A particle in a polyiamond of 46 triangles

·· ·· ·· ·· ·· ·· ·· ·· ·· ·· ·· ·· ·· ▲A
·· ·· ·· ·· ·· ·· ▲B ·· ·· ·· ·· ·· ▲C ▼D
·· ·· ·· ▲E ·· ▲F ▼G ▲H ·· ▲I ▼J ▲K ▼L ▲M
·· ▼N ▲O ▼P ▲Q ▼R ▲S ▼T ▲U ▼V ▲W ▼X ▲Y ▼Z
▼a ▲b ▼c ▲d ▼e ▲f ▼g ▲h ▼i ▲j ▼k ▲l ▼m ··
·· ▼n ·· ·· ·· ▼o ▲p ▼q ▲r ▼s ▲t ·· ·· ··

These equilateral triangles of side 1 are joined along their common edges. Bound the lowest eigenvalue λ₁ of the continuum −∇² with hard walls. Then enclose the next levels.

Bounds are rounded outwards (lower ones down, upper ones up), and the tabulated levels μ are rounded down. Gaps and ratios come from the printed bounds.

The area is 23√3/2, so Faber–Krahn gives λ₁ ≥ 0.9121. Along the three lattice directions, chord lengths ℓ are at most (7, 6, 5) in j; (7, 5, 4) in U and i; (7, 4, 4) in Q, R, e and h. Each chord costs at least π²/ℓ², |∇ψ|² is 2/3 of the three squared derivatives' sum, and no triangle, listed or not, has a smaller Σ1/ℓ² than the first, so λ₁ ≥ (2π²/3)(1/49 + 1/36 + 1/25) ≥ 0.5802.

Crouzeix–Raviart functions are linear on each triangle and match only at edge midpoints. Their lowest level μ obeys μu = 16u − 4s, where s sums u over the other edges of an edge's two triangles. By Collatz–Wielandt, the largest s/u for any positive u on the 55 inner edges bounds μ from below:

edge | u | s | s/u ≤
AD | 1 | 3 | 3.000
BG | 11 | 18 + 20 = 38 | 3.455
CD | 3 | 1 + 9 = 10 | 3.334
CL | 9 | 3 + 19 + 10 = 32 | 3.556
EP | 16 | 22 + 36 = 58 | 3.625
FG | 18 | 11 + 35 + 20 = 66 | 3.667
FR | 35 | 18 + 48 + 61 = 127 | 3.629
GH | 20 | 11 + 18 + 43 = 72 | 3.600
HT | 43 | 20 + 67 + 69 = 156 | 3.628
IJ | 15 | 37 + 18 = 55 | 3.667
IV | 37 | 15 + 65 + 55 = 135 | 3.649
JK | 18 | 15 + 19 + 31 = 65 | 3.612
KL | 19 | 9 + 18 + 31 + 10 = 68 | 3.579
KX | 31 | 18 + 19 + 46 + 30 = 113 | 3.646
LM | 10 | 9 + 19 + 7 = 35 | 3.500
MZ | 7 | 10 + 15 = 25 | 3.572
NO | 11 | 22 + 17 = 39 | 3.546
OP | 22 | 16 + 11 + 17 + 36 = 80 | 3.637
Oc | 17 | 11 + 22 + 12 + 17 = 62 | 3.648
PQ | 36 | 16 + 22 + 48 + 44 = 130 | 3.612
QR | 48 | 35 + 36 + 44 + 61 = 176 | 3.667
Qe | 44 | 36 + 48 + 30 + 47 = 161 | 3.660
RS | 61 | 35 + 48 + 67 + 72 = 222 | 3.640
ST | 67 | 43 + 61 + 72 + 69 = 245 | 3.657
Sg | 72 | 61 + 67 + 62 + 73 = 263 | 3.653
TU | 69 | 43 + 67 + 65 + 76 = 251 | 3.638
UV | 65 | 37 + 69 + 76 + 55 = 237 | 3.647
Ui | 76 | 69 + 65 + 75 + 69 = 278 | 3.658
VW | 55 | 37 + 65 + 46 + 52 = 200 | 3.637
WX | 46 | 31 + 55 + 52 + 30 = 168 | 3.653
Wk | 52 | 55 + 46 + 55 + 33 = 189 | 3.635
XY | 30 | 31 + 46 + 15 + 17 = 109 | 3.634
YZ | 15 | 7 + 30 + 17 = 54 | 3.600
Ym | 17 | 30 + 15 + 14 = 59 | 3.471
ab | 5 | 12 + 5 = 17 | 3.400
bc | 12 | 17 + 5 + 5 + 17 = 44 | 3.667
bn | 5 | 5 + 12 = 17 | 3.400
cd | 17 | 17 + 12 + 30 = 59 | 3.471
de | 30 | 44 + 17 + 47 = 108 | 3.600
ef | 47 | 44 + 30 + 62 + 35 = 171 | 3.639
fg | 62 | 72 + 47 + 35 + 73 = 227 | 3.662
fo | 35 | 47 + 62 + 18 = 127 | 3.629
gh | 73 | 72 + 62 + 75 + 57 = 266 | 3.644
hi | 75 | 76 + 73 + 57 + 69 = 275 | 3.667
hq | 57 | 73 + 75 + 29 + 31 = 208 | 3.650
ij | 69 | 76 + 75 + 55 + 47 = 253 | 3.667
jk | 55 | 52 + 69 + 47 + 33 = 201 | 3.655
js | 47 | 69 + 55 + 27 + 21 = 172 | 3.660
kl | 33 | 52 + 55 + 14 = 121 | 3.667
lm | 14 | 17 + 33 = 50 | 3.572
op | 18 | 35 + 29 = 64 | 3.556
pq | 29 | 57 + 18 + 31 = 106 | 3.656
qr | 31 | 57 + 29 + 27 = 113 | 3.646
rs | 27 | 47 + 31 + 21 = 99 | 3.667
st | 21 | 47 + 27 = 74 | 3.524

So μ ≥ 16 − 4×11/3 = 4/3, from FG, IJ, QR, bc, hi, ij, kl and rs. Liu's bound 1/λ₁ ≤ 1/μ + (0.1893h)² allows for what such functions miss on triangles of side h. With h = 1 it gives λ₁ ≥ 1.272. From above, take a continuous piecewise linear ψ with these values on the lattice with h = 1/2, where dots lie on the wall:

                                                         ·
                                                       ·   ·
                             ·                       ·   0   ·
                           ·   ·                   ·   0   ·
                 ·       ·   2   ·       ·   ·   ·   1   ·
               ·   ·   ·   4   4   ·   ·   4   4   4   2   ·
     ·   ·   ·   1   ·   7  10   8   ·   7   8   7   5   2   ·
       ·   1   3   5   9  14  15  14  12  12  10   7   3   ·
 ·   ·   ·   2   5   9  14  18  19  18  15  12   8   4   ·
   ·   0   1   2   5   9  15  18  19  16  11   6   3   ·
     ·   0   ·   ·   ·   8  13  15  14   9   ·   ·   ·
       ·   ·           ·   5   8   8   6   3   ·
         ·               ·   ·   ·   ·   ·   ·   ·

With Σψ² = 5813 and Σψψ′ = 15512 over neighbouring pairs, λ₁ ≤ 32(17439 − 15512)/(17439 + 15512) ≤ 1.872. On finer meshes, the same two methods give:

h | edges | μ | lower | upper | gap/upper | time
1/2 | 248 | 1.578 | 1.556 | 1.859 | 16% | 10 ms
1/4 | 1048 | 1.6477 | 1.641 | 1.756 | 6.5% | 20 ms
1/8 | 4304 | 1.676 | 1.674 | 1.720 | 2.7% | 60 ms
1/16 | 17440 | 1.688 | 1.687 | 1.707 | 1.2% | 1.1 s (also bounding λ₂ to λ₉)

The finest mesh also proves λ₂ ≥ ρ = 2.71. For a normalized trial state u of energy Λ < ρ and a field σ with div σ = −Λu, let η² = ∫|σ − ∇u|². Lehmann–Goerisch gives 1/λ₁ ≤ 1/Λ + ρη²/(Λ²(ρ − Λ)).

degree | triangles | η² | lower | upper Λ | gap/upper | time
2 | 184 | 0.035 | 1.631 | 1.722 | 5.3% | 10 ms
4 | 184 | 0.0090 | 1.678 | 1.7027 | 1.5% | 20 ms
2 | 364, graded | 0.0046 | 1.688 | 1.7011 | 0.77% | 20 ms
4 | 544, graded | 4.2×10⁻⁵ | 1.69698 | 1.697101 | 0.0071% | 60 ms

With λ₆ ≥ 7.18 and five trial states of degree 4, the matrix form of the same bound gives:

level | Liu, h = 1/16 | lower | upper | upper over λ₁'s
2 | 2.711 | 2.71998 | 2.72010 | 1.60
3 | 3.867 | 3.88341 | 3.88371 | 2.29
4 | 5.089 | 5.10993 | 5.11046 | 3.01
5 | 5.449 | 5.46948 | 5.47007 | 3.22